Freezing one spin at a time: a lower bound for a 14-site piece of the square lattice in the Hubbard model

The sites, with one orbital each, lie on a square grid:

 1   2
 3   4   5   6   7
     8       9  10
    11  12  13  14

The 17 nearest-neighbour bonds are 1–2, 3–4–5–6–7, 9–10, 11–12–13–14, 1–3, 2–4, 4–8, 6–9, 7–10, 8–11, 9–13 and 10–14. The Hamiltonian is H = −t Σ hᵢⱼ + U Σ nᵢ↑nᵢ↓, where hᵢⱼ = Σσ (c†ᵢσ cⱼσ + h.c.) hops along a bond. Here t = 1 and U = 3, so energies are in units of t.

We bound E₀, the lowest energy of this finite lattice model with 12 electrons, from below using only 14×14 matrices.

Bounds are rounded outwards (lower ones down, upper ones up), unless marked “about”. Gaps and percentages come from the printed numbers.

The one-electron levels are ±2.591, ±2.296, ±1.646, ±1.262, ±0.674, ±0.510 and 0 (twice), so 12 free electrons close a shell below a gap of 0.510. Minimizing the one-body part and the interaction separately gives about −17.96. From above, the best determinant found, which breaks spin symmetry with |n↑ − n↓| up to 0.73, gives −10.676 and a matrix-product state of bond dimension 200 gives E₀ ≤ −11.953, a correlation energy of 1.277.

Every multiplet has a state with six electrons of each spin. Write H = H↑ + H↓, where H↑ has the up spins' one-body terms and half of the interaction. The down electrons don't move in H↑ (a Falicov–Kimball model), so its minimum is found by freezing them on six sites, raising those by 1.5, and filling the lowest six levels. H↓ has the same minimum. There are 3,003 patterns, in 2,211 symmetry classes, and all were bounded in interval arithmetic in 0.08 s. These are the lowest eight and the highest two. A bond is cut if just one of its ends holds a frozen electron.

frozen on | equivalent patterns | bonds cut | moving electrons there | energy ≥
{2, 3, 5, 7, 9, 14} | 1 | 13 | 1.03 | −6.7562
{2, 3, 7, 9, 12, 14} | 1 | 13 | 1.04 | −6.7396
{2, 3, 7, 8, 9, 14} | 1 | 13 | 1.02 | −6.7396
{2, 3, 5, 7, 8, 9} | 1 | 13 | 1.03 | −6.7264
{2, 3, 5, 7, 9, 12} | 1 | 13 | 1.05 | −6.7134
{2, 3, 5, 9, 12, 14} | 1 | 13 | 1.05 | −6.7127
{2, 3, 8, 9, 12, 14} | 1 | 13 | 1.05 | −6.7122
{2, 3, 5, 8, 9, 14} | 1 | 13 | 1.05 | −6.7118
{4, 8, 9, 11, 12, 13} | 1 | 6 | 1.44 | −5.6731
{4, 6, 8, 11, 12, 13} | 1 | 8 | 1.09 | −5.6358

With {2, 3, 5, 7, 9, 14} frozen, the filled levels are −2.100, −1.796, −1.436, −0.828, −0.414 and −0.182, and the next is 0.618. Before rounding, the filled levels add up to the table's first energy, so E₀ ≥ 2×(−6.7562) = −13.5124. That closes 74% of the distance from −17.96 to the upper bound and leaves 122% of the correlation energy.

Nothing yet makes the frozen and the moving electrons share one density, as the two spins do at Sᶻ = 0 in any multiplet. Adding Σ wᵢ(nᵢ↑ − nᵢ↓) to H↑ and subtracting it from H↓ leaves H unchanged, and keeps the halves mirror images. A moving electron now pays wᵢ and a frozen one −wᵢ. The table gives mean densities per spin and site for the pattern above, each rounded on its own, and tuned values of w, with w₁ = 0.

equivalent sites | frozen | moving | trial state | w
1 | 0 | 0.74 | 0.46 | 0
2, 3 | 1 | 0.15 | 0.48 | −0.09
4 | 0 | 0.64 | 0.42 | 0.05
5 | 1 | 0.19 | 0.40 | −0.02
6 | 0 | 0.73 | 0.42 | 0.05
7 | 1 | 0.18 | 0.42 | −0.04
8 | 0 | 0.47 | 0.42 | −0.03
9 | 1 | 0.17 | 0.36 | −0.09
10 | 0 | 0.71 | 0.44 | 0.01
11 | 0 | 0.59 | 0.43 | 0.03
12 | 0 | 0.46 | 0.40 | −0.01
13 | 0 | 0.64 | 0.43 | 0.04
14 | 1 | 0.18 | 0.41 | −0.04

lowest patterns now | bonds cut | filled levels' sum ≥ | Σw over the pattern | energy ≥
{1, 2, 4, 5, 11, 14} | 8 | −6.4332 | −0.07 | −6.3632
{1, 2, 5, 11, 13, 14} | 9 | −6.4407 | −0.08 | −6.3607
{1, 4, 5, 7, 11, 14} | 12 | −6.3796 | −0.02 | −6.3596
{1, 4, 7, 9, 11, 14} | 15 | −6.4494 | −0.09 | −6.3594
{2, 3, 6, 9, 11, 13} | 11 | −6.5090 | −0.15 | −6.3590
{2, 3, 6, 8, 10, 12} | 14 | −6.5175 | −0.16 | −6.3575

So E₀ ≥ 2×(−6.3632) = −12.7264, and the gap shrinks by 50%, to 61% of the correlation energy. For other U and electron numbers N the same steps give:

U | N | a lowest pattern at w = 0 | bonds cut | E₀ ≥ | with tuned w | E₀ ≤ (determinant)
−4 | 12 | {1, 4, 6, 10, 11, 13} | 17 | −34.292 | −33.632 | −31.463
0.5 | 12 | {2, 3, 5, 7, 9, 14} | 13 | −16.969 | −16.712 | −16.615
2 | 12 | {2, 3, 5, 7, 9, 14} | 13 | −14.658 | −13.948 | −12.670
4 | 12 | {2, 3, 5, 7, 9, 14} | 13 | −12.584 | −11.764 | −9.148
8 | 12 | {2, 3, 5, 7, 8, 14} | 12 | −10.234 | −9.641 | −6.233
16 | 12 | {5, 6, 7, 8, 11, 12} | 5 | −8.896 | −8.372 | −5.174
3 | 6 | {1, 2, 3} | 2 | −12.341 | −11.970 | −11.084
3 | 8 | {2, 7, 10, 14} | 5 | −13.899 | −13.432 | −12.090
3 | 10 | {1, 2, 3, 9, 14} | 7 | −14.079 | −13.493 | −11.754
3 | 14 | {2, 3, 4, 6, 10, 11, 13} | 15 | −11.322 | −11.322 | −9.170
3 | 16 | {1, 4, 6, 8, 10, 11, 12, 13} | 13 | −7.513 | −6.727 | −4.676
3 | 18 | {4, 5, 6, 7, 8, 10, 11, 12, 13} | 7 | −2.079 | −1.493 | 0.246